Second-order bounds on the C2–N3 midpoint density in cyanamide

Cyanamide, CH₂N₂, has the SMILES NC#N, whose order numbers its heavy atoms. The conformer taken has these (x, y, z) in Å and their images under x → −x: N1 (0, −0.21, 0.58), C2 (0, −0.05, −0.76), N3 (0, 0.02, −1.92), H on N1 (−0.84, 0.12, 1.05). Ĥ is the Coulomb Hamiltonian of 14 electrons (8 more are frozen) in 10 orbitals: 5a′² 6a′² 1a″² 7a′² 8a′² 2a″² 9a′² of Hartree–Fock (RHF) in cc-pVDZ, and the lowest 3 of the 6 virtual combinations closest to the STO-3G space. Its rounded integrals define a finite-basis problem, not the continuum one. Energies are in Eh, with totals counted from E(RHF) = −147.924 Eh. The Fock levels are 5a′ −1.186 (44% on N3), 6a′ −0.790 (53% on N1), 1a″ −0.732 (56% on N1), 7a′ −0.571 (49% on N1), 8a′ −0.550 (85% on N3), 2a″ −0.458 (51% on N3), 9a′ −0.411 (48% on N3), 3a″ 0.307, 10a′ 0.342 (52% on C2) and 11a′ 0.472 (36% on N1). Percentages are uncertified weights of orbitals on atoms and, below, of vectors in excitations i → a of the RHF determinant (only the largest are listed).

ψ is the lowest of 2528 ¹A′ states (in Cs), and A is the C2–N3 midpoint density, the density of all electrons halfway between those nuclei (in a₀⁻³). Operators are projected on these states. Enclose ⟨A⟩ in ψ with a width quadratic in the error of the trial states φ: configuration interaction truncated by excitation rank. A sharp floor under the second level may be used. Bounds are rounded outwards. Widths are taken from the printed bounds; other table entries, intermediate steps and diagnostics use unrounded values.

As exceptions, shares of the width and ratios quoted in the text come from the printed numbers. The bound s on the sine of φ's angle to ψ is rounded up.

The one-electron matrix of A has the rounded eigenvalues 0 (×9), 0.2325, and the frozen electrons add 0.0630. Filling the unrounded ones from either end with 7 pairs gives A₋ = 0.063 ≤ A ≤ A₊ = 0.529. The second ¹A′ level (49% 9a′ → 10a′), rounded down, is β = 0.307. A verified Cholesky factorization of Ĥ − β plus a rank-one term proves that only ψ lies below it (this step needs the whole matrix, and is not timed below). Let E and a be the means in φ, r = (Ĥ − E)φ, σ = ‖r‖ and f = (A − a)φ. By Temple and Eckart, the sine of φ's angle to ψ is at most s = σ/√(σ² + (β − E)²).

For x ⊥ φ, subtracting [Ĥ, |x⟩⟨φ| − |φ⟩⟨x|] from A leaves ⟨A⟩ unchanged since ψ is an eigenstate (the hypervirial theorem). In φ, the mean becomes a′ = a − 2⟨r, x⟩ and the spread ρ = ‖f − Kx‖, where K is Ĥ − E projected off φ. Splitting ψ along and across φ then puts ⟨A⟩ between a′ ∓ 2sρ + s²(A∓ − a′ ∓ 2σ‖x‖), and solving Kx ≈ f removes the term linear in s.

CISDTQ has E = −0.0865 and σ = 0.01677, so s = 0.01677/√(0.01677² + 0.3935²) ≈ 0.0426. It has a = 0.497561, ‖f‖ = 0.08019 and ⟨r, f⟩ = −3.17×10⁻⁵. On f, K has mean 1.1089 and root mean square 1.1572, so the best multiple is x = (1.1089/1.1572²) f = 0.828 f, with ρ = 0.08019×√(1 − (1.1089/1.1572)²) ≈ 0.0229. With x minimizing ρ among m vectors f, Kf, …:
m | ms | ρ | ‖x‖ | a′ | 2sρ | lower | upper
0 | – | 0.0802 | 0 | 0.497561 | 0.00683 | 0.489 | 0.505
1 | 15 | 0.0229 | 0.0664 | 0.497614 | 0.00195 | 0.4948 | 0.4997
2 | 26 | 0.0142 | 0.0764 | 0.497557 | 0.00121 | 0.4955 | 0.4989
4 | 44 | 0.00377 | 0.0861 | 0.497594 | 0.000321 | 0.4964 | 0.4980
8 | 63 | 0.000509 | 0.0875 | 0.497586 | 4.33×10⁻⁵ | 0.49674 | 0.49770
16 | 91 | 1.33×10⁻⁵ | 0.0876 | 0.497586 | 1.13×10⁻⁶ | 0.49679 | 0.49765

At m = 8 the bounds are 0.497586 − 4.33×10⁻⁵ − 0.00181×(0.4346 + 0.0029) and 0.497586 + 4.33×10⁻⁵ + 0.00181×(0.0314 + 0.0029). The two terms in ρ are then 9.0% of the width, against 85% at m = 0. The last x is 49% 8a′ → 11a′ and 31% 5a′ → 11a′, and its largest contributions to a′ − a are 7.8×10⁻⁶ (5a′ 2a″² 9a′² → 3a″² 10a′² 11a′), 5.2×10⁻⁶ (5a′ 7a′ 2a″² 9a′ → 3a″² 10a′² 11a′) and 4.8×10⁻⁶ (8a′ 2a″² 9a′² → 3a″² 10a′² 11a′).

Diagonalization gives 0.49758, from which these errors are counted. Each row uses the first m within 15% of its best width (before clipping to A's range), and the last column divides its width by 0.00235, the distance from RHF's 0.49993 to the uncertified true 0.49758 (A₋ or A₊ marks a bound no better than that):
φ | dimension | σ | s | error of a | of the last a′ | width at m = 0 | m used | lower | upper | relative width
RHF | 1 | 0.358 | 0.760 | 0.0024 | 0.00024 | 0.41 | 2 | 0.18 | A₊ | 150
CISD | 136 | 0.104 | 0.260 | 3.7×10⁻⁵ | 7.8×10⁻⁵ | 0.11 | 4 | 0.464 | 0.504 | 17
CISDT | 604 | 0.0873 | 0.219 | 0.00028 | 3.3×10⁻⁵ | 0.087 | 8 | 0.475 | 0.501 | 11
CISDTQ | 1528 | 0.0168 | 0.0426 | −2.1×10⁻⁵ | 3.9×10⁻⁶ | 0.016 | 8 | 0.49674 | 0.49770 | 0.41
CISDTQ5 | 2268 | 0.00660 | 0.0168 | 1.8×10⁻⁶ | 1.5×10⁻⁷ | 0.0056 | 16 | 0.49745 | 0.49760 | 0.064

From CISD to CISDTQ5, s falls 15-fold, the plain width 20-fold and the corrected one 270-fold. The RHF value, 0.499934, is first excluded by CISDTQ, and CISDTQ5 proves that correlation in this space lowers ⟨A⟩ by 0.00233 to 0.00249 a₀⁻³. Of the uncertified shift, −0.00235, changes of occupation (chiefly 7a′ −0.017, 2a″ −0.051, 9a′ −0.039, 3a″ +0.057 and 10a′ +0.056) supply −0.00084. The other −0.00151 is off-diagonal, A_pq times the density matrix, with its largest terms from 8a′–11a′ (2×0.0300×(−0.0184) ≈ −0.0011), 5a′–8a′ (2×0.0968×(−0.00104) ≈ −0.00020) and 5a′–11a′ (2×0.0453×(−0.00205) ≈ −0.00019).

Changing C2–N3 from 1.16 Å (moving its two sides rigidly), with new orbitals, CISDTQ5 gives:
C2–N3 | RHF | range | s | m | ρ | a′ | lower | upper
1.00 Å | 0.714 | [0.376, 0.747] | 0.0096 | 16 | 4.1×10⁻⁶ | 0.712761 | 0.712729 | 0.712765
1.30 Å | 0.3712 | [0.011, 0.397] | 0.034 | 16 | 2.4×10⁻⁵ | 0.36826 | 0.36785 | 0.36830
1.40 Å | 0.2993 | [0.004, 0.322] | 0.060 | 16 | 3.9×10⁻⁵ | 0.2967 | 0.2956 | 0.2969

So ⟨A⟩ falls at each step from 1.00 Å to 1.40 Å.